Raising a lower bound a few operators at a time: 7 electrons in 7 orbitals of the propargyl radical with its C2–C3 bond stretched to 1.55 Å

The propargyl radical (C₃H₃, SMILES C#C[CH2], with its heavy atoms numbered from the left), with its C2–C3 bond stretched from 1.35 to 1.55 Å. Bond lengths in Å: C1–C2 1.22; C3–H6 1.08. We keep 7 electrons in 7 delocalized ROHF/cc-pVDZ orbitals of the doublet, named by their main parts, and freeze the other 14. Filled in the mean field: 1 = σ(C3–H6) + σ(C2–C3), 2 = σ(C3–H6) − σ(C2–C3), 3 = π(C1–C2). Half filled: 4 = p(C3). Empty: 5 = π*(C1–C2), 6 = σ*(C2–C3) − σ*(C3–H6), 7 = σ*(C2–C3) + σ*(C3–H6).

Let a_p and b_p remove an up and a down electron from orbital p, and E_pq = a_p†a_q + b_p†b_q. Then H = Σ h_pq E_pq + ½ Σ (pq|rs) (E_pq E_rs − δ_qr E_ps) is defined by these rounded integrals, with h_pq = h_qp and (pq|rs) = (qp|rs) = (rs|pq). Any others are set to zero. That can drop small repulsion integrals. With that and the rounding, this H is only a model of the active space. Energies are in millihartree.
h11 = −3378, h22 = −3030, h33 = −2265, h44 = −2599, h55 = −1979, h66 = −2463, h77 = −2207, h12 = 119, h16 = 222, h17 = −102, h26 = 140, h27 = −184, h34 = −208, h35 = 332, h45 = −152, h67 = −176
(11|11) = 586, (11|22) = 519, (11|33) = 312, (11|44) = 460, (11|55) = 342, (11|66) = 563, (11|77) = 501, (22|22) = 538, (22|33) = 273, (22|44) = 439, (22|55) = 299, (22|66) = 505, (22|77) = 531, (33|33) = 459, (33|44) = 262, (33|55) = 468, (33|66) = 321, (33|77) = 255, (44|44) = 504, (44|55) = 282, (44|66) = 452, (44|77) = 461, (55|55) = 503, (55|66) = 354, (55|77) = 281, (66|66) = 573, (66|77) = 505, (77|77) = 573
(12|12) = 148, (13|13) = 15, (14|14) = 52, (15|15) = 16, (16|16) = 116, (17|17) = 46, (24|24) = 20, (25|25) = 14, (26|26) = 71, (27|27) = 113, (34|34) = 31, (35|35) = 124, (45|45) = 34, (46|46) = 35, (47|47) = 16, (56|56) = 22, (67|67) = 99
(11|12) = −26, (11|16) = −72, (11|17) = 19, (11|26) = −29, (11|27) = 34, (11|34) = 56, (11|35) = −82, (11|45) = 48, (11|67) = 31, (22|12) = 42, (22|16) = −35, (22|27) = 30, (22|34) = 51, (22|35) = −63, (22|45) = 53, (22|67) = −16, (33|12) = −77, (33|16) = 34, (33|17) = 37, (33|26) = −65, (33|27) = −14, (33|34) = −42, (33|35) = −18, (33|45) = −39, (33|67) = 69, (44|12) = 13, (44|16) = −97, (44|27) = 91, (44|34) = 61, (44|35) = −30, (44|45) = 69, (44|67) = 13, (55|12) = −86, (55|16) = 39, (55|17) = 45, (55|26) = −75, (55|27) = −14, (55|34) = −38, (55|35) = −23, (55|45) = −39, (55|67) = 80, (66|12) = −27, (66|16) = −63, (66|17) = 19, (66|26) = −28, (66|27) = 24, (66|34) = 50, (66|35) = −86, (66|45) = 49, (66|67) = 32, (77|12) = 51, (77|16) = −54, (77|17) = −12, (77|26) = 30, (77|27) = 57, (77|34) = 56, (77|35) = −52, (77|45) = 65, (77|67) = −24
(12|16) = −26, (12|17) = −24, (12|26) = 62, (12|35) = 41, (12|45) = 21, (12|67) = −107, (13|14) = 19, (13|25) = 13, (13|56) = −16, (14|25) = 13, (14|46) = −38, (14|56) = −18, (15|25) = −12, (15|36) = −12, (15|56) = 14, (16|26) = −18, (16|27) = −76, (16|34) = −25, (16|35) = −25, (16|45) = −31, (17|26) = −49, (17|27) = 17, (17|35) = −19, (17|67) = 30, (23|56) = 12, (24|47) = 14, (25|56) = −16, (26|35) = 32, (26|67) = −57, (27|34) = 20, (27|35) = 14, (27|45) = 27, (27|67) = 29, (34|35) = −30, (34|45) = 28, (35|45) = −26, (35|67) = −35

E₀ is the lowest energy of this finite-basis H for 7 electrons with total spin 1/2. ⟨H⟩ is linear in the moments γ_pq = ⟨E_pq⟩ and Γ(pq|rs) = ⟨E_pq E_rs⟩ − δ_qr γ_ps, the spin-free one- and two-electron reduced density matrices (RDMs). As H is real, we can take the state to be real, with γ_pq = γ_qp and Γ(pq|rs) = Γ(rs|pq) = Γ(qp|sr). Minimizing ⟨H⟩ over all values of the moments that meet a chosen set of necessary conditions is a semidefinite program, and gives a lower bound (the variational 2-RDM method, or bootstrap).

Our operators are the excitations E_pq, the triplet excitations M_pq = √6 b_p†a_q, the singlet pairs S_pq = b_q a_p + b_p a_q, the triplet pairs T_pq = √6 a_q a_p, the hole pairs S† and T†, and c_p = √2 a_p and c†. The square roots only clear fractions. Averaging a state over all directions of its spin leaves γ and Γ unchanged, so we always do so, for trial states too. Then γ and Γ determine the averages of our operators' products. Normal ordering gives
⟨E_pq†E_rs⟩ = δ_pr γ_qs + Γ(qp|rs)
⟨M_pq†M_rs⟩ = 3δ_pr γ_qs − Γ(qp|rs) − 2Γ(qs|rp)
⟨S_pq†S_rs⟩ = Γ(pr|qs) + Γ(ps|qr)
For holes, add 2δ_pq w_rs + 2δ_rs w_pq − δ_ps w_rq − δ_rq w_ps to each Γ(pq|rs), where w = δ − γ.

The N-representability conditions that we impose are:
- Sum rules, two for the number of electrons and one for the total spin: Σ γ_pp = 7, Σ_r Γ(pq|rr) = 6γ_pq and Σ Γ(pq|qp) = −12.
- Box bounds: 0 ≤ γ_pp ≤ 2, 0 ≤ Γ(pp|qq) ≤ 4, and any other γ is within ±1 and Γ within ±2.
- ⟨A†A⟩ ≥ 0 for each single operator A above.
- The square O†O has ⟨O†O⟩ ≥ 0 for every real combination O of the operators in a chosen basis, so that their moment matrix ⟨A†B⟩ is positive semidefinite. It has a block for each type of operator, and the constant 1 counts as type E. Complete blocks give the P (S, T), Q (S†, T†) and G (E, M) conditions.

This H is small enough to diagonalize, so we do that first. To make a trial state, we take the main kets of the exact lowest state, and optimize and round their amplitudes. This trial state, which we don't normalize, gives an upper bound. In its kets, pq creates the singlet pair a_p†b_q† + a_q†b_p†, pp creates a_p†b_p†, and a lone p creates a_p†.
ψ = 200|11 22 33 4⟩ − 29|11 22 55 4⟩ − 16|11 22 34 5⟩ − 13|11 33 77 4⟩ − 12|22 33 66 4⟩ − 11|11 22 44 5⟩ + 9|14 22 33 6⟩ − 8|11 33 66 4⟩ − 7|11 22 55 3⟩ − 6|11 22 33 5⟩ − 6|11 22 44 3⟩ − 6|12 33 67 4⟩ + 5|11 26 33 4⟩ − 4|11 22 35 4⟩ − 4|11 24 33 7⟩ − 4|22 33 77 4⟩ − 3|11 26 35 4⟩ − 3|11 27 33 5⟩ − 3|13 22 56 4⟩ + 3|16 22 33 4⟩ + 3|16 22 33 5⟩ − 3|16 22 44 3⟩ + 2|11 27 44 3⟩ + 2|11 55 77 4⟩ − 2|12 33 66 4⟩ + 2|12 33 77 4⟩ + 2|16 27 33 4⟩ + 2|17 22 35 4⟩ + 2|22 55 66 4⟩ + 2|25 33 44 1⟩ − |11 27 35 4⟩ + |12 55 67 4⟩
Its energy is U ≈ −12117.183, and its correlation energy, counted from its first ket, is 64. The orbitals hold 1.98, 1.98, 1.94, 1.00, 0.06, 0.02 and 0.02 electrons. By the gap we mean U minus the lower bound, and by a gain or loss a rise or fall of the lower bound. We also solve with complete blocks beforehand, and use that bound and E₀ to judge our progress and decide when to stop.

We start from 42 operators, and add 64 by a quick search that, after each solve, takes the candidate with the highest estimated gain per operator. That gives this basis:
Complete blocks: T, T†
Block E: 1, E12, E16, E17, E26, E27, E33, E35, E43, E44, E45, E53, E55, E61, E67, E72
Block M: all but M13, M15, M23, M24, M25, M32, M36, M37, M43, M52, M56, M57, M62, M63, M64, M65, M71, M73, M74 and M75
Block S: S11, S12, S16, S22, S27, S33, S34, S35, S44, S45, S55, S66, S77
Block S†: S12†, S17†, S26†, S35†, S55†, S67†
The bound is then −12296.4.

At each step we look for single operators or small groups that would rule out the current minimizer, and shortlist them, mainly by cheap estimates that use ψ. We try each candidate by solving again, and keep the one that raises the bound most per operator. Those that we show or work through are picked afterwards: the winner, and a sample that favours large gains and violations. Choices are made before rounding, and ties or very near ties are broken arbitrarily. Gains, losses and computed bounds follow from the rounded gaps, so a very small gain or loss shows as zero. Moments, matrix entries, weights and other diagnostics are each rounded from unrounded values, so they can disagree in the last digits, or show as zero when small. Numbers are computed in floating point unless they are called proved. Proved bounds are rounded outwards, and the windows between them come from the printed numbers, as do percentages. By the minimizer we mean the optimal moments, taken near their analytic centre if they aren't unique.

The dual solution is a certificate: it writes ⟨H⟩ as the bound plus nonnegative terms, such as weighted squares. A term's slack is its value in ψ, so the slacks add up to the gap and show where the bound, or ψ, falls short. In a tight certificate, an operator's square can therefore have a large weight only if the operator nearly annihilates ψ. A certificate's split into squares isn't unique, so squares that we quote in different places can come from different splits.

Step 1. The gap is 179.2. We try 29 candidates, and show 12.
Terms with most slack, taking at most one from each block: the square of S55 + 0.95 S44 + 0.9 S33 − 0.68 S34 + … with weight 10 has 35; the square of E33 + 0.96 E55 + 0.85 E16 − 1.63 + … with weight 81 has 21; the square of M16 − 0.5 M27 − 0.41 M34 − 0.4 M66 + … with weight 49 has 16.
(a) The minimizer has Γ(13|13) = −1.02 (0.00 in ψ; coefficient 15 in ⟨H⟩, counting every term with this moment), γ11 = 1.90, γ33 = 1.72, Γ(11|33) = 3.38 and Γ(13|31) = −1.61. For O = M13 − 0.9 M31,
⟨O†O⟩ = [3γ33 − 2Γ(11|33) − Γ(13|31)] + 0.81[3γ11 − 2Γ(11|33) − Γ(13|31)] + 5.4Γ(13|13) = 0.01 + 0.45 − 5.51 = −5.05, against 0.19 in ψ.
Adding M13 gains 6.2.
(b) The minimizer has Γ(33|34) = 0.39 (0.03 in ψ; coefficient −84 in ⟨H⟩) and Γ(34|34) = −0.41 (0.00 in ψ; coefficient 31 in ⟨H⟩). For A = E34, B = E33, C = E43 and D = E44,
⟨A†A⟩ = γ44 + Γ(34|43) = 0.17
⟨A†B⟩ = γ34 + Γ(33|34) = 0.61, ⟨B†B⟩ = γ33 + Γ(33|33) = 3.22
⟨A†C⟩ = Γ(34|34) = −0.41, ⟨B†C⟩ = Γ(33|34) = 0.39, ⟨C†C⟩ = γ33 + Γ(34|43) = 0.74
⟨A†D⟩ = Γ(34|44) = −0.12, ⟨B†D⟩ = Γ(33|44) = 1.88, ⟨C†D⟩ = γ34 + Γ(34|44) = 0.10, ⟨D†D⟩ = γ44 + Γ(44|44) = 1.54
So O = A − 0.5B + 0.5C + 0.5D has ⟨O†O⟩ = −0.68, against 0.53 in ψ.
Adding E34 gains 28.1.
Gains from other candidates: E13 and E31 → 3.8; E54 → 12.7; M23 and M32 → 6.0; M43 → 3.3; M62 → 5.1; S26 → 8.3; S67 → 6.0; S11† and S33† → 9.9; S22† → 5.3; S34† → 1.7.
We keep E34, which moves an electron from p(C3) to π(C1–C2). Since E34 puts an electron into the nearly full π(C1–C2), it nearly annihilates ψ, and its square averages to only 0.047 there. The new certificate has E34 in the square of E45 − 0.87 E55 − 0.83 E33 + 0.67 E34 + 1.25 + …, with weight 60, and its cross terms with E34 supply −67 of the coefficient −84 of Γ(33|34) in ⟨H⟩.

Step 2. The gap is 151.1. We try 29 candidates, and show 13.
(a) The minimizer has Γ(12|35) = −0.127 (0.00 in ψ; coefficient 82 in ⟨H⟩), Γ(12|45) = −0.14 (0.00 in ψ; coefficient 42 in ⟨H⟩), γ11 = 1.90 (1.98 in ψ), γ55 = 0.14, Γ(12|21) = −1.79, Γ(35|53) = −0.04, Γ(35|54) = −0.01 and Γ(45|54) = 0.08. For O = E21 + 0.8 E35 + 0.5 E45,
⟨O†O⟩ = [γ11 + Γ(12|21)] + 0.64[γ55 + Γ(35|53)] + 0.25[γ55 + Γ(45|54)] + 1.6Γ(12|35) + Γ(12|45) + 0.8Γ(35|54) = 0.110 + 0.064 + 0.055 − 0.203 − 0.140 − 0.008 = −0.122, against 0.054 in ψ.
Adding E21 gains 9.6.
(b) The minimizer has Γ(27|45) = −0.43 (−0.03 in ψ; coefficient 54 in ⟨H⟩), γ44 = 1.07, γ77 = 0.06 and Γ(27|72) = −0.02. For O = E27 + 0.3 E54,
⟨O†O⟩ = [γ77 + Γ(27|72)] + 0.09[γ44 + Γ(45|54)] + 0.6Γ(27|45) = 0.040 + 0.104 − 0.258 = −0.114, against 0.086 in ψ.
Adding E54 gains 18.9.
(c) The minimizer has Γ(13|13) = −1.67 (0.00 in ψ; coefficient 15 in ⟨H⟩), γ33 = 1.83, Γ(11|11) = 1.81 and Γ(33|33) = 1.77. For O = S11† + S33†,
⟨O†O⟩ = [4 − 4γ11 + 2Γ(11|11)] + [4 − 4γ33 + 2Γ(33|33)] + 4Γ(13|13) = 0.02 + 0.22 − 6.68 = −6.44, against 0.11 in ψ.
Adding S11† and S33† gains 20.7, and separately they gain 6.1 and 0.5.
Gains from other candidates: E11 → 8.0; E13 and E31 → 15.2; E22 → 3.5; E25, E41 and E56 → 11.1; M13 → 16.8; M15 → 5.4; M24 → 2.5; M62 → 7.0; S26 → 8.7; S67 → 6.0.
We keep E54, which moves an electron from p(C3) to π*(C1–C2).

In tables, O combines the new operators, and perhaps some already in the basis, so that its square has a negative average at the minimizer.

Step 3. The gap is 132.2. We try 29 candidates, and show 9.
Terms with most slack: the square of S77 + 0.83 S66 − 0.78 S16 + 0.74 S11 + … with weight 10 has 30; the square of E12 + 0.84 E26 − 0.76 E67 + 1.01 + … with weight 110 has 14.
The off-diagonal moments that lower the minimizer's energy most, relative to ψ, are Γ(13|13) = −1.67 (0.00 in ψ; coefficient 15 in ⟨H⟩), Γ(22|45) = −0.28 (−0.08 in ψ; coefficient 106 in ⟨H⟩), Γ(26|26) = −0.36 (−0.08 in ψ; coefficient 71 in ⟨H⟩) and Γ(11|35) = 0.18 (0.06 in ψ; coefficient −164 in ⟨H⟩).
The minimizer has Γ(13|13) = −1.67 (0.00 in ψ; coefficient 15 in ⟨H⟩), γ11 = 1.90, γ33 = 1.85, Γ(11|11) = 1.81 and Γ(33|33) = 1.79. For O = S11† + S33†,
⟨O†O⟩ = [4 − 4γ11 + 2Γ(11|11)] + [4 − 4γ33 + 2Γ(33|33)] + 4Γ(13|13) = 0.02 + 0.18 − 6.68 = −6.48, against 0.11 in ψ.
Adding S11† and S33† gains 21.3, and separately they gain 4.9 and 0.1.
Other candidates:
add | O | ⟨O†O⟩ | in ψ | gain
E62 | E26 − 0.6 E17 + 0.3 E62 + 0.2 E53 | −0.10 | 0.18 | 13.7
M13 | M13 − M31 | −10 | 0.2 | 16.7
M15 | M15 − 0.3 M42 + 0.2 M51 | −0.26 | 0.48 | 3.2
M24 | M24 + M31 | −2.3 | 0.20 | 3.5
M32 | M14 + M32 | −2.3 | 0.20 | 1.4
M62 | M26 − 0.2 M62 | −0.16 | 0.16 | 6.9
S26 | S26 − S55 | −1.0 | 0.10 | 9.0
S22†, S33† | S22† − 0.9 S33† | −1.9 | 0.10 | 5.7
We keep M13. Since M13 puts an electron into the nearly full orbital 1, it nearly annihilates ψ, and its square averages to only 0.050 there. The new certificate has M13 in the square of M13 − 0.47 M14 − 0.37 M31 − 0.1 M46 + …, with weight 5.5, and its cross terms with M13 supply 12 of the coefficient 15 of Γ(13|13) in ⟨H⟩.

Step 4. The gap is 115.5. We try 29 candidates, and show 10.
(a) The minimizer has Γ(26|26) = −0.36 (−0.08 in ψ; coefficient 71 in ⟨H⟩) and Γ(17|26) = 0.24 (0.04 in ψ; coefficient −98 in ⟨H⟩). For A = E26, B = E17, C = E62 and D = E53,
⟨A†A⟩ = γ66 + Γ(26|62) = 0.045
⟨A†B⟩ = Γ(17|62) = −0.027, ⟨B†B⟩ = γ77 + Γ(17|71) = 0.05
⟨A†C⟩ = Γ(26|26) = −0.36, ⟨B†C⟩ = Γ(17|26) = 0.24, ⟨C†C⟩ = γ22 + Γ(26|62) = 1.83
⟨A†D⟩ = Γ(26|35) = −0.22, ⟨B†D⟩ = Γ(17|35) = 0.21, ⟨C†D⟩ = Γ(26|53) = 0.05, ⟨D†D⟩ = γ33 + Γ(35|53) = 1.81
So O = A − 0.6B + 0.3C + 0.2D has ⟨O†O⟩ = −0.10, against 0.18 in ψ.
Adding E62 gains 14.0.
(b) The minimizer has Γ(23|23) = 1.29 (0.00 in ψ; coefficient 0 in ⟨H⟩), γ22 = 1.89, γ33 = 1.83, Γ(22|33) = 3.53 and Γ(23|32) = −1.69. For O = M23 + M32,
⟨O†O⟩ = [3γ33 − 2Γ(22|33) − Γ(23|32)] + [3γ22 − 2Γ(22|33) − Γ(23|32)] − 6Γ(23|23) = 0.12 + 0.30 − 7.74 = −7.32, against 0.24 in ψ.
Adding M23 and M32 gains 5.4, and separately they gain 1.2 and 1.6.
Gains from other candidates: E22 → 2.8; E66 → 2.8; M23 → 1.2; S26 → 8.1; S67 → 6.0; S11† → 4.0; S22† → 4.1; S22† and S33† → 7.2.
We keep E62.

Step 5. The gap is 101.5. We try 30 candidates, and show 7.
Slack in each block or other part of the certificate, leaving out any that rounds to zero: single operators 2, E 24, M 33, S 26, S† 7, T 5, T† 5.
(a) The minimizer has Γ(12|45) = −0.14 (0.00 in ψ; coefficient 42 in ⟨H⟩), Γ(12|35) = −0.12 (0.00 in ψ; coefficient 82 in ⟨H⟩), γ11 = 1.90 (1.98 in ψ), γ55 = 0.12, Γ(12|21) = −1.82, Γ(35|53) = −0.02, Γ(35|54) = −0.01 and Γ(45|54) = 0.05. For O = E21 + 0.7 E35 + 0.6 E45,
⟨O†O⟩ = [γ11 + Γ(12|21)] + 0.49[γ55 + Γ(35|53)] + 0.36[γ55 + Γ(45|54)] + 1.4Γ(12|35) + 1.2Γ(12|45) + 0.84Γ(35|54) = 0.080 + 0.049 + 0.061 − 0.168 − 0.168 − 0.008 = −0.154, against 0.050 in ψ.
Adding E21 gains 10.7.
(b) The minimizer has Γ(23|23) = 1.29 (0.00 in ψ; coefficient 0 in ⟨H⟩), γ22 = 1.91, γ33 = 1.83, Γ(22|33) = 3.55 and Γ(23|32) = −1.70. For O = M23 + M32,
⟨O†O⟩ = [3γ33 − 2Γ(22|33) − Γ(23|32)] + [3γ22 − 2Γ(22|33) − Γ(23|32)] − 6Γ(23|23) = 0.09 + 0.33 − 7.74 = −7.32, against 0.24 in ψ.
Adding M23 and M32 gains 5.2, and separately they gain 1.1 and 1.4.
Gains from other candidates: E11 → 7.4; M43 → 0.8; S67 → 2.9; S11† → 5.9; S22† and S33† → 7.5.
We keep E21. The new certificate has E21 in the square of E12 − 0.99 E67 + 0.55 E21 − 0.46 E33 + 0.86 + …, with weight 149, and its cross terms with E21 supply −75 of the coefficient −154 of Γ(12|33) in ⟨H⟩.

Step 6. The gap is 90.8. We try 30 candidates, and show 11.
(a) The minimizer has Γ(25|65) = 0.28 (0.00 in ψ; coefficient −32 in ⟨H⟩), γ55 = 0.11, γ66 = 0.08, Γ(25|52) = −0.07 and Γ(56|65) = −0.01. For O = E25 − E56,
⟨O†O⟩ = [γ55 + Γ(25|52)] + [γ66 + Γ(56|65)] − 2Γ(25|65) = 0.04 + 0.07 − 0.56 = −0.45, against 0.023 in ψ.
Adding E25 and E56 gains 5.9, though neither helps alone.
(b) The minimizer has Γ(22|66) = 0.12, Γ(26|62) = −0.03 and Γ(55|55) = 0.09. For O = S26 − 0.9 S55,
⟨O†O⟩ = [Γ(22|66) + Γ(26|62)] + 1.62Γ(55|55) − 3.6Γ(25|65) = 0.09 + 0.15 − 1.01 = −0.77, against 0.085 in ψ.
Adding S26 gains 7.9.
(c) The minimizer has Γ(14|25) = −0.48 (−0.02 in ψ; coefficient 26 in ⟨H⟩) and Γ(11|22) = 3.79 (3.93 in ψ). For A = S12† and B = S45†,
⟨A†A⟩ = 2 − γ11 − γ22 + Γ(11|22) + Γ(12|21) = 0.08
⟨A†B⟩ = Γ(14|25) + Γ(15|24) = −0.49, ⟨B†B⟩ = 2 − γ44 − γ55 + Γ(44|55) + Γ(45|54) = 0.99
So O = A + 0.4B has ⟨O†O⟩ = −0.15, against 0.16 in ψ.
Adding S45† gains 2.3.
Gains from other candidates: E11 → 5.0; E71 → 6.4; E77 → 5.8; M23 → 1.1; M23 and M32 → 5.6; M71 → 6.1; S14† and S46† → 5.3; S22† and S33† → 5.1.
We keep S26. The new certificate has S26 in the square of S16 + 0.64 S55 − 0.62 S26 − 0.49 S77 + …, with weight 20, and its cross terms with S26 supply all of the coefficient −32 of Γ(25|65) in ⟨H⟩.

Step 7. The gap is 82.9. We try 30 candidates, and show 10.
(a) The minimizer has Γ(23|23) = 1.11 (0.00 in ψ; coefficient 0 in ⟨H⟩), γ22 = 1.93, γ33 = 1.83, Γ(22|33) = 3.62 and Γ(23|32) = −1.75. For O = M23 + M32,
⟨O†O⟩ = [3γ33 − 2Γ(22|33) − Γ(23|32)] + [3γ22 − 2Γ(22|33) − Γ(23|32)] − 6Γ(23|23) = 0.00 + 0.30 − 6.66 = −6.36, against 0.24 in ψ.
Adding M23 and M32 gains 6.0, and separately they gain 2.1 and 2.6.
(b) The minimizer has Γ(17|26) = 0.16 (0.04 in ψ; coefficient −98 in ⟨H⟩) and Γ(17|17) = −0.24 (−0.04 in ψ; coefficient 46 in ⟨H⟩). For A = E17, B = E26, C = E62 and D = E71,
⟨A†A⟩ = γ77 + Γ(17|71) = 0.045
⟨A†B⟩ = Γ(17|62) = −0.012, ⟨B†B⟩ = γ66 + Γ(26|62) = 0.032
⟨A†C⟩ = Γ(17|26) = 0.160, ⟨B†C⟩ = Γ(26|26) = −0.154, ⟨C†C⟩ = γ22 + Γ(26|62) = 1.90
⟨A†D⟩ = Γ(17|17) = −0.238, ⟨B†D⟩ = Γ(17|26) = 0.160, ⟨C†D⟩ = Γ(17|62) = −0.01, ⟨D†D⟩ = γ11 + Γ(17|71) = 1.91
So O = A − 0.9B − 0.2C + 0.2D has ⟨O†O⟩ = −0.027, against 0.10 in ψ.
Adding E71 gains 6.6.
Gains from other candidates: E13 and E32 → 1.8; E77 → 5.6; M23 → 2.1; M32 → 2.6; S67 → 4.4; S14† and S46† → 4.7; S22† and S33† → 5.7; S34† → 0.3.
We keep E71.

Step 8. The gap is 76.3. We try 30 candidates, and show 8.
(a) The minimizer has Γ(56|57) = 0.45 (0.00 in ψ; coefficient 0 in ⟨H⟩), Γ(55|55) = 0.09, Γ(66|77) = 0.03 and Γ(67|76) = 0.01. For O = S67 − 0.9 S55,
⟨O†O⟩ = [Γ(66|77) + Γ(67|76)] + 1.62Γ(55|55) − 3.6Γ(56|57) = 0.04 + 0.15 − 1.62 = −1.43, against 0.08 in ψ.
Adding S67 gains 1.8.
(b) The minimizer has Γ(13|23) = −0.76 (0.00 in ψ; coefficient 0 in ⟨H⟩), γ22 = 1.93, γ33 = 1.84, Γ(11|33) = 3.59, Γ(13|31) = −1.82, Γ(22|33) = 3.62 and Γ(23|32) = −1.77. For O = M13 − M32,
⟨O†O⟩ = [3γ33 − 2Γ(11|33) − Γ(13|31)] + [3γ22 − 2Γ(22|33) − Γ(23|32)] + 6Γ(13|23) = 0.16 + 0.32 − 4.56 = −4.08, against 0.23 in ψ.
Adding M32 gains 2.6.
(c) The minimizer has Γ(35|77) = −0.096 (0.00 in ψ; coefficient −104 in ⟨H⟩), γ55 = 0.110, γ77 = 0.06, Γ(35|35) = −0.34, Γ(35|53) = −0.011 and Γ(77|77) = 0.04. For O = E35 + 0.8 E77 + 0.2 E53,
⟨O†O⟩ = [γ55 + Γ(35|53)] + 0.64[γ77 + Γ(77|77)] + 0.04[γ33 + Γ(35|53)] + 1.92Γ(35|77) + 0.4Γ(35|35) = 0.099 + 0.064 + 0.073 − 0.184 − 0.136 = −0.084, against 0.031 in ψ.
Adding E77 gains 4.8.
Gains from other candidates: E11 → 4.1; E22 → 1.5; E76 → 2.8; M23 → 2.0; M52 → 0.7.
We keep E77.

Step 9. The gap is 71.5. We try 30 candidates, and show 13.
Slack by part: single operators 2, E 19, M 24, S 19, T 3, T† 5.
Terms with most slack: the square of S16 − 0.89 S66 − 0.84 S55 − 0.63 S44 + … with weight 14 has 11; the square of M16 − 0.44 M27 + 0.24 M44 − 0.21 M66 + … with weight 81 has 9; the square of E16 − 0.84 E27 − 0.72 E26 − 0.84 + … with weight 112 has 7.
(a) The minimizer has Γ(56|57) = 0.58 (0.00 in ψ; coefficient 0 in ⟨H⟩), Γ(55|55) = 0.09, Γ(66|77) = 0.02 and Γ(67|76) = 0.00. For O = S67 − 0.9 S55,
⟨O†O⟩ = [Γ(66|77) + Γ(67|76)] + 1.62Γ(55|55) − 3.6Γ(56|57) = 0.02 + 0.15 − 2.09 = −1.92, against 0.08 in ψ.
Adding S67 gains 1.6.
(b) The minimizer has Γ(13|23) = −0.72 (0.00 in ψ; coefficient 0 in ⟨H⟩), γ22 = 1.94, γ33 = 1.84, Γ(11|33) = 3.62, Γ(13|31) = −1.83, Γ(22|33) = 3.64 and Γ(23|32) = −1.81. For O = M13 − 0.9 M32,
⟨O†O⟩ = [3γ33 − 2Γ(11|33) − Γ(13|31)] + 0.81[3γ22 − 2Γ(22|33) − Γ(23|32)] + 5.4Γ(13|23) = 0.11 + 0.28 − 3.89 = −3.50, against 0.19 in ψ.
Adding M32 gains 2.3.
(c) The minimizer has γ35 = 0.050 (0.031 in ψ; coefficient 664 in ⟨H⟩), Γ(22|35) = 0.028 (0.06 in ψ; coefficient −126 in ⟨H⟩), Γ(22|22) = 1.89 (1.97 in ψ), γ22 = 1.944, γ55 = 0.109, Γ(35|35) = −0.34 and Γ(35|53) = −0.012. For O = E35 + 0.6 E22 + 0.2 E53 − 1.2,
⟨O†O⟩ = [γ55 + Γ(35|53)] + 0.36[γ22 + Γ(22|22)] + 0.04[γ33 + Γ(35|53)] + 1.44 + 1.44Γ(22|35) + 0.4Γ(35|35) − 2.88γ35 − 1.44γ22 = 2.990 (diagonal) − 3.039 (cross terms) = −0.049, against 0.029 in ψ.
Adding E22 gains 8.1.
Gains from other candidates: E11 → 2.1; E66 → 1.1; M15 → 2.7; M23 → 1.7; M23 and M32 → 5.4; M62 → 3.2; M65 → 0.2; M71 → 2.2; S22† and S33† → 5.5; S33† → 1.9.
We keep E22.

Step 10. The gap is 63.4. We try 30 candidates, and show 11.
(a) The minimizer has Γ(23|23) = 1.14 (0.00 in ψ; coefficient 0 in ⟨H⟩), γ22 = 1.96, γ33 = 1.85, Γ(22|33) = 3.67 and Γ(23|32) = −1.84. For O = M23 + M32,
⟨O†O⟩ = [3γ33 − 2Γ(22|33) − Γ(23|32)] + [3γ22 − 2Γ(22|33) − Γ(23|32)] − 6Γ(23|23) = 0.05 + 0.38 − 6.84 = −6.41, against 0.24 in ψ.
Adding M23 and M32 gains 5.6, and separately they gain 1.8 and 2.2.
(b) The minimizer has Γ(22|22) = 1.93 and Γ(33|33) = 1.77. For O = S22† − S33†,
⟨O†O⟩ = [4 − 4γ22 + 2Γ(22|22)] + [4 − 4γ33 + 2Γ(33|33)] − 4Γ(23|23) = 0.02 + 0.14 − 4.56 = −4.40, against 0.11 in ψ.
Adding S22† and S33† gains 4.7, and separately they gain 1.3 and 1.8.
(c) The minimizer has Γ(23|25) = 0.057 (0.00 in ψ; coefficient 0 in ⟨H⟩), Γ(22|22) = 1.931 (1.97 in ψ), γ22 = 1.965, γ55 = 0.10, Γ(33|55) = 0.03 and Γ(35|53) = −0.01. For O = S22† − 0.8 S35†,
⟨O†O⟩ = [4 − 4γ22 + 2Γ(22|22)] + 0.64[2 − γ33 − γ55 + Γ(33|55) + Γ(35|53)] − 3.2Γ(23|25) = 0.002 + 0.045 − 0.182 = −0.135, against 0.028 in ψ.
Adding S22† gains 1.3.
Gains from other candidates: E23, E31 and E32 → 3.8; M23 → 1.8; M24 → 3.6; M25 → 0.8; M32 → 2.2; M43 → 1.1; S67 → 2.2; S44† → 0.3.
We keep M24. The new certificate has M24 in the square of M24 − 0.18 M47 − 0.11 M51 − 0.08 M42 + …, with weight 26, and its cross terms with M24 supply 13 of the coefficient 20 of Γ(24|24) in ⟨H⟩.

Step 11. The gap is 59.8. We try 29 candidates, and show 10.
Off the diagonal, the energy is lowered most by γ34 = 0.10 (0.04 in ψ; coefficient −416 in ⟨H⟩), Γ(14|46) = 0.26 (0.07 in ψ; coefficient −76 in ⟨H⟩), Γ(16|27) = 0.18 (0.10 in ψ; coefficient −152 in ⟨H⟩) and Γ(26|26) = −0.22 (−0.08 in ψ; coefficient 71 in ⟨H⟩).
add | O | ⟨O†O⟩ | in ψ | gain
E11 | E22 − 0.7 E11 + 0.6 E77 − 0.4 E55 − 0.3 E33 | −0.031 | 0.026 | 1.1
E13, E32 | E13 + 0.9 E32 | −1.5 | 0.07 | 2.1
E23, E31, E32 | E23 − 0.8 E32 + 0.6 E31 | −2.9 | 0.08 | 3.7
M23 | M23 − 0.9 M31 | −4.4 | 0.20 | 2.4
M23, M32 | M23 + M32 | −7.5 | 0.24 | 4.7
M62 | M17 − M26 + 0.2 M62 | −0.13 | 0.11 | 2.6
S67 | S55 − S67 | −3.4 | 0.09 | 1.9
S22†, S33† | S22† − S33† | −5.0 | 0.11 | 4.8
S33† | S12† + S33† | −3.3 | 0.10 | 2.3
S45† | S12† + 0.3 S45† − 0.1 S55† | −0.070 | 0.13 | 1.3
We keep M62.

Step 12. The gap is 57.2. We try 29 candidates, and show 9.
add | O | ⟨O†O⟩ | in ψ | gain
E23, E31, E32 | E23 − 0.8 E32 + 0.6 E31 | −3.0 | 0.08 | 3.7
M15 | M15 − 0.4 M31 − 0.2 M42 | −0.16 | 0.14 | 0.9
M23 | M23 − 0.9 M31 | −4.4 | 0.20 | 2.5
M23, M32 | M23 + M32 | −7.5 | 0.24 | 4.9
M32 | M13 − M32 | −4.9 | 0.23 | 2.3
M36 | M36 − 0.9 M13 + 0.4 M31 + 0.1 M51 | −0.17 | 0.11 | 0.3
S67 | S67 − 0.9 S55 | −2.0 | 0.08 | 0.8
S22† | S22† − 0.5 S35† + 0.1 S55† | −0.13 | 0.070 | 1.2
S22†, S33† | S22† − S33† | −5.1 | 0.11 | 4.5
We keep M23.

Step 13. The gap is 54.7. We try 30 candidates, and show 6.
add | O | ⟨O†O⟩ | in ψ | gain
E23, E32 | E23 − E32 | −3.3 | 0.08 | 2.1
M25 | M13 + M25 − 0.8 M31 − 0.1 M41 | −0.070 | 0.18 | 0.2
M32 | M23 + M32 | −10 | 0.2 | 2.4
S11†, S44† | S44† + 0.9 S11† | −0.53 | 0.024 | 5.1
S22†, S33† | S22† − S33† | −6.8 | 0.11 | 2.7
S45† | S12† + 0.8 S35† + 0.3 S45† | −0.086 | 0.082 | 0.3
We keep S11† and S44†. The new certificate has S11† in the square of S11† + 0.87 S44† + 0.18 S35† − 0.17 S26† + …, with weight 12, and its cross terms with S11† supply 41 of the coefficient 52 of Γ(14|14) in ⟨H⟩.

Step 14. The gap is 49.6. We try 29 candidates, and show 6.
Terms with most slack: the square of M16 − 0.4 M66 − 0.4 M27 − 0.3 M11 + … with weight 104 has 8; the square of E16 + 0.91 E67 − 0.8 E26 − 0.8 E12 + … with weight 100 has 6; the square of S66 + 0.9 S55 + 0.69 S77 − 0.5 S26 + … with weight 9.4 has 5.
add | O | ⟨O†O⟩ | in ψ | gain
E23, E32 | E23 − E32 | −3.0 | 0.08 | 1.9
M32 | M23 + M32 | −9.0 | 0.24 | 2.1
S67 | S67 − 0.8 S55 | −0.55 | 0.064 | 0.7
S22†, S33† | S22† − S33† | −6.1 | 0.11 | 5.7
S22† | S22† + 0.9 S44† | −0.32 | 0.032 | 2.9
S33† | S44† + 0.9 S33† | −0.38 | 0.10 | 2.5
We keep S22† and S33†. To see why S33† and S55† go together, note that S33†|11 22 55 4⟩ = S55†|11 22 33 4⟩. These kets have amplitudes −29 and 200 in ψ, so they cancel in S33† + 0.14 S55†. Its square averages to 0.012 in ψ, against 0.092 for S33† alone. The new certificate has S33† in the square of S44† + 0.89 S11† + 0.54 S33† + 0.14 S55† + …, with weight 9.3, and its cross terms with S33† supply 20 of the coefficient 31 of Γ(34|34) in ⟨H⟩.

Steps 15 to 17, showing only what we keep:
step | gap | add | O | ⟨O†O⟩ | in ψ | gain
15 | 43.9 | E76 | E35 − E76 + 0.7 E21 + 0.2 E53 | −0.067 | 0.027 | 2.5
16 | 41.4 | S34† | S22† + 0.9 S34† | −0.35 | 0.055 | 2.2
17 | 39.2 | M71 | M17 − 0.7 M26 + 0.1 M62 − 0.1 M71 | −0.053 | 0.026 | 2.1

Step 18. The gap is 37.1. We try 34 candidates, and show 4.
Terms with most slack: the square of M16 − 0.4 M66 − 0.37 M27 − 0.35 M11 + … with weight 103 has 7; the square of E16 − 0.75 E27 + 0.69 E55 − 1.42 + … with weight 172 has 4.3; the square of S55 − 0.7 S35 − 0.65 S45 − 0.22 S34 + … with weight 47 has 3.3.
Off the diagonal, the energy is lowered most by γ34 = 0.10 (0.04 in ψ; coefficient −416 in ⟨H⟩), Γ(14|46) = 0.23 (0.07 in ψ; coefficient −76 in ⟨H⟩) and Γ(22|45) = −0.18 (−0.08 in ψ; coefficient 106 in ⟨H⟩).
Gains from some candidates: M36 → 0.4; M57 and M65 → 0.1; S16† → 0.6; S45† → 1.0.
A larger group can help where its members can't. So when progress is slow, we may also add many of a block's operators at once, and repeatedly drop those that the certificate needs least. Of the groups along the way that are small enough for one step (never over 14) and keep over 15% of the gain that the pruning starts with, we take the one that gains most per operator. Blocks that are hardly violated or lack fewer than four operators are left out. A dash means that the operators added gain too little to be worth pruning, or that pruning left no such group.
block | lowest eigenvalue if complete | missing operators | gain from all | group left by pruning | its gain | per operator
E | −0.20 | 26 | 14.9 | E11, E13, E14, E25, E41, E46, E52, E64, E65, E66 | 10.1 | 1.0
M | −0.56 | 15 | 3.4 | M15, M36 | 0.9 | 0.45
S | −0.38 | 14 | 4.2 | S14, S46 | 1.3 | 0.65
S† | −0.18 | 17 | 10.2 | S14†, S46† | 2.5 | 1.3
We keep S14† and S46†.

Step 19. The gap is 34.6. We try 31 candidates, and show 4.
Slack by part: single operators 0.6, E 9.4, M 11.0, S 6.3, S† 2.5, T 1.4, T† 3.4.
Gains from some candidates: M36 → 0.4; M57 and M65 → 0.3; S45† → 0.9; S66† → 0.9.
We again try pruning whole blocks.
block | lowest eigenvalue if complete | missing operators | gain from all | group left by pruning | its gain | per operator
E | −0.17 | 26 | 12.4 | E11, E13, E14, E25, E41, E46, E52, E64, E65, E66 | 7.6 | 0.76
M | −0.41 | 15 | 3.8 | M15, M25, M36, M43, M52 | 2.0 | 0.40
S | −0.29 | 14 | 3.9 | S14, S46 | 1.0 | 0.50
S† | −0.16 | 15 | 7.7 | S45†, S66†, S77† | 3.6 | 1.2
We keep S45†, S66† and S77†.

Step 20. The gap is 31.0. We try 31 candidates, and show 7.
Gains from some candidates: E11 → 0.4; E47 and E65 → 0.1; M43 → 0.5; M64 → 0.1; M65 → 0.2; S67 → 0.4; S13† → 0.3.
We again try pruning whole blocks.
block | lowest eigenvalue if complete | missing operators | gain from all | group left by pruning | its gain | per operator
E | −0.61 | 26 | 11.0 | E11, E13, E14, E25, E41, E46, E64, E65, E66 | 5.7 | 0.63
M | −1.8 | 15 | 3.2 | M25, M36 | 0.6 | 0.30
S | −1.2 | 14 | 4.0 | S14, S46 | 1.1 | 0.55
S† | −0.12 | 12 | 4.1 | S13†, S15†, S36†, S56† | 2.2 | 0.55
We keep E11, E13, E14, E25, E41, E46, E64, E65 and E66.

With 33 operators added, the bound is −12142.44 and the gap is 25.26. We stop here to keep the program small.

Gains from completing one block: E → 5.29; M → 2.25; S → 1.60; S† → 2.06.
Completing every block, which gives all of P, Q and G, would leave a gap of 18.11. Adding the T1 and T2 conditions as well, ⟨O†O + OO†⟩ ≥ 0 for every cubic O, would leave 5.09.

To see which of the first 18 choices still matter, we take each out of the final basis in turn:
operators | gain when added | loss if removed now
E34 | 28.1 | 8.1
E54 | 18.9 | 19.5
M13 | 16.7 | 0.02
E62 | 14.0 | 5.8
E21 | 10.7 | 2.23
S26 | 7.9 | 3.38
E71 | 6.6 | 2.16
E77 | 4.8 | 0.00
E22 | 8.1 | 0.00
M24 | 3.6 | 0.00
M62 | 2.6 | 1.69
M23 | 2.5 | 0.06
S11†, S44† | 5.1 | 7.0
S22†, S33† | 5.7 | 8.6
E76 | 2.5 | 3.21
S34† | 2.2 | 1.26
M71 | 2.1 | 1.57
S14†, S46† | 2.5 | 0.23

The sum-of-squares certificate for the conditions that we chose, rounded to rational numbers and verified in exact arithmetic, proves E₀ ≥ −12142.45. These are some of its main squares:
weight | operator | slack
277 | E27 − 0.61 E16 − 0.3 E33 + 0.66 + … | 1.6
210 | E12 − 0.93 E67 − 0.35 E76 + 0.34 E21 + … | 0.9
205 | E26 − 0.71 E17 − 0.31 E55 + 0.66 + … | 1.4
116 | E55 + 0.99 E33 − 0.45 E45 − 2.57 + … | 0.5
98 | E35 − 0.34 E66 − 0.3 E11 + 1.04 + … | 0.8
77 | M16 − 0.63 M27 − 0.3 M22 − 0.17 M66 + … | 2.4
The sum E33 + E55 counts the electrons in π(C1–C2) and π*(C1–C2) together, and that number fluctuates much less than its parts: its variance is 0.0073 in ψ, against 0.10 for E55 alone.

With the trial state, we have proved −12142.45 ≤ E₀ ≤ −12117.18, a window of 25.27, or 39% of ψ's correlation energy. Our earlier diagonalization gave E₀ ≈ −12119.90, so the lower bound is off by 22.55 and the upper by 2.72.